Casimir inequalities for a spin-(5/2, ½) Heisenberg strip with two sites and one square per cell

Each cell n ∈ ℤ has spins aₙ and bₙ of lengths 5/2 and ½ (ħ = 1), and

H = Σₙ [aₙ·bₙ + bₙ·aₙ₊₂ + aₙ·aₙ₊₁].

Bound the ground-state energy per cell, e, in exact rationals by adding angular momenta.

Bounds and percentage ranges are rounded outwards (lower ends down, upper ends up), but a fraction's decimal after ≈ is rounded to the nearest. The gap and percentages come from the printed bounds.

Averaged over n, let x = ⟨aₙ·bₙ + bₙ·aₙ₊₂⟩/2 and y = ⟨aₙ·aₙ₊₁⟩, so that e = 2x + y. A block here is two groups of spins, with one coupling inside each and one between them. The pairs in a group of total length A add up to [A(A + 1) − Σs(s + 1)]/2, and groups of lengths A ≥ B have a scalar product in [−B(A + 1), AB]. A block's lowest level, averaged over its images under the lattice's symmetries, is a linear inequality on the means, and a linear program combines these.

Single bonds give x ≥ −7/4 and y ≥ −35/4, so e ≥ −7/2 − 35/4 = −49/4 = −12.25.

Blocks of three spins:
- b₁·(a₁ + a₃) ≥ −½×(5 + 1), so x ≥ −3/2 (the last optimum had −7/4).
- a₂·(a₁ + a₃) ≥ −5/2×(5 + 1), so y ≥ −15/2 (was −35/4).
Then e = 2x + y ≥ −3 − 15/2 = −21/2 = −10.5. An optimal point is x = −3/2, y = −15/2.

Blocks of four spins:
- a₂·(a₁ + b₂ + a₃) ≥ −5/2×(11/2 + 1), so x + 2y ≥ −65/4 (was −33/2).
Then e = (3/2)x + (1/2)(x + 2y) ≥ −9/4 − 65/8 = −83/8 = −10.375. An optimal point is x = −3/2, y = −59/8.

Blocks of five spins:
- a₃·(b₁ + a₂ + b₃ + a₄) ≥ −5/2×(6 + 1), so x + y ≥ −35/4 (was −71/8).
Then e = x + (x + y) ≥ −3/2 − 35/4 = −41/4 = −10.25. An optimal point is x = −3/2, y = −29/4. Such blocks of six gain nothing in x and y alone.

All two-group blocks of up to six among seven consecutive spins (ordered a₁, b₁, a₂, …), with 10 unknowns, stay at −41/4.

From above, take products of blocks in which two groups at full length are coupled to their least total spin. The projection theorem gives the moments, and a bond between blocks has their product. Periods of 1, 2, 3 and 4 cells were searched.
- Single spins, repeated every two cells: point a₁, b₂ up and b₁, a₂ down. Then x = −5/4 and y = −25/4, so e ≤ −35/4 = −8.75.
- Pairs: nothing lower was found.
- Up to five spins, repeated every four cells: couple b₁ + a₂ + b₃ + a₄ (spin 6) with a₃ to total spin 7/2, pointing down, so that, for example, ⟨b₁·a₃⟩ = −35/24, ⟨a₂·a₃⟩ = −175/24, ⟨bᶻ₁⟩ = −49/108, ⟨aᶻ₂⟩ = −245/108 and ⟨aᶻ₃⟩ = 35/18; point a₁, b₂, b₄ up. Then x = (−6×245/216 − 2×35/24)/8 = −175/144 and y = (−2×1225/216 − 2×175/24)/4 = −175/27, so e ≤ −1925/216 ≈ −8.9120.

Numerically, locally translation-invariant density matrices on 7 spins certify e ≥ −10.228 (0.8 s for the best cluster tried), and a matrix-product state of bond dimension 32 certifies e ≤ −9.859 (1 s). The gap between the rational bounds −41/4 and −1925/216 is 1.34, about 14% of |e| ≈ 9.859. By the numerical bounds, the rational lower bound's own error is 1 to 30% of that gap.

The matrix-product state has x = −1.428 and y = −7.002 (uncertified). Its excess over −41/4, which includes its own error, is the sum of each inequality's slack times its multiplier:

inequality | slack | multiplier | product
x ≥ −3/2 | 0.072 | 1 | 0.072
x + y ≥ −35/4 | 0.320 | 1 | 0.320

These products, from the rounded means, add up to 0.392.

With coupling J on the y bonds, e = 2x + Jy. The inequalities above give:

J | optimal x, y | e ≥
0 to 2 | −3/2, −29/4 | −3 − (29/4)J
2 to 4 | −5/4, −15/2 | −5/2 − (15/2)J